Casimir bounds for a Heisenberg magnet on the infinite square–octagon lattice

Site i has spin sᵢ and spin vector Sᵢ (ħ = 1), for which its name also stands. Letters name the sites of a cell, subscripts give the cell's coordinates, and H is the sum of h over all translations. Enclose the ground-state energy per cell, e₀, for
  (a) h = 4a₀₀·b₀₀ + 4b₀₀·c₀₀ + 4c₀₀·d₀₀ + 4a₀₀·d₀₀ + a₁₀·c₀₀ + b₀₁·d₀₀, with all spins 1/2
  (b) h = 3a₀₀·b₀₀ + 3b₀₀·c₀₀ + 3c₀₀·d₀₀ + 3a₀₀·d₀₀ + a₁₀·c₀₀ + b₀₁·d₀₀, with all spins 2

(a) Giving each term its own lowest eigenvalue, e₀ ≥ −27/2. Larger blocks can do better, and the addition of angular momenta solves some of them. Translates of a term count as the same term.

If the spins of two groups of sites add up to p ≥ q, the scalar product of their spin vectors is at least −q(p + 1). Allowing stars (a site with some of its neighbours), write h as the sum of the left sides in
  (1/2)a₁₀·(c₀₀ + b₁₀ + d₁₀) ≥ −(1/2)·(1/2)·(5/2) = −5/8
  (5/2)b₀₀·(a₀₀ + c₀₀) ≥ −(5/2)·(1/2)·2 = −5/2
  b₀₁·(d₀₀ + a₀₁ + c₀₁) ≥ −(1/2)·(5/2) = −5/4
  (1/2)c₀₀·(b₀₀ + d₀₀ + a₁₀) ≥ −5/8
  (7/2)d₀₀·(a₀₀ + c₀₀) ≥ −(7/2)·(1/2)·2 = −7/2
The shared terms add up: 1/2 + 1/2 = 1 for a₁₀·c₀₀; 1/2 + 5/2 + 1 = 4 for a₀₀·b₀₀; 1/2 + 7/2 = 4 for a₀₀·d₀₀, c₀₀·d₀₀; 5/2 + 1 + 1/2 = 4 for b₀₀·c₀₀. So e₀ ≥ −17/2 = −8.5. Allowing bipartite blocks (two groups with every bond between them) gains nothing.

For an upper bound, take the state, repeated in every cell, with
  a₀₀ + c₀₀ (spin 1) and b₀₀ + d₀₀ (spin 1) coupled to spin 0, with scalar product −2
In a group of sites at its largest spin p, Sᵢ acts as sᵢ/p times the group's spin, and an inner bond gives sᵢsⱼ. A bond between separate factors of the state gives ⟨Sᵢᶻ⟩⟨Sⱼᶻ⟩. This gives ⟨h⟩ = 4·(−1/2) + 4·(−1/2) + 4·(−1/2) + 4·(−1/2) = −8.

Hence −8.5 ≤ e₀ ≤ −8, a gap of 6.3% of the trial energy's depth below the spectrum's mean (at 0).

(b) Term by term, e₀ ≥ −84.

Allowing stars, write h as the sum of the left sides in
  (1/2)a₁₀·(c₀₀ + b₁₀ + d₁₀) ≥ −(1/2)·2·7 = −7
  (5/2)b₀₀·(a₀₀ + c₀₀) ≥ −(5/2)·2·5 = −25
  (1/2)c₀₀·(b₀₀ + d₀₀ + a₁₀) ≥ −7
  (3/2)d₀₀·(a₀₀ + c₀₀) ≥ −(3/2)·2·5 = −15
  d₀₀·(a₀₀ + c₀₀ + b₀₁) ≥ −2·7 = −14
Here 1/2 + 1/2 = 1 for a₁₀·c₀₀; 1/2 + 5/2 = 3 for a₀₀·b₀₀; 1/2 + 3/2 + 1 = 3 for a₀₀·d₀₀, c₀₀·d₀₀; 5/2 + 1/2 = 3 for b₀₀·c₀₀. So e₀ ≥ −68. Allowing bipartite blocks gains nothing.

For an upper bound, take the state, repeated in every cell, with
  b₀₀ + d₀₀ (spin 4) and a₀₀ + c₀₀ (spin 4) coupled to spin 0, with scalar product −20
This gives ⟨h⟩ = 3·(−5) + 3·(−5) + 3·(−5) + 3·(−5) = −60.

Hence −68 ≤ e₀ ≤ −60, a gap of 13% of the trial energy's depth below the spectrum's mean (at 0).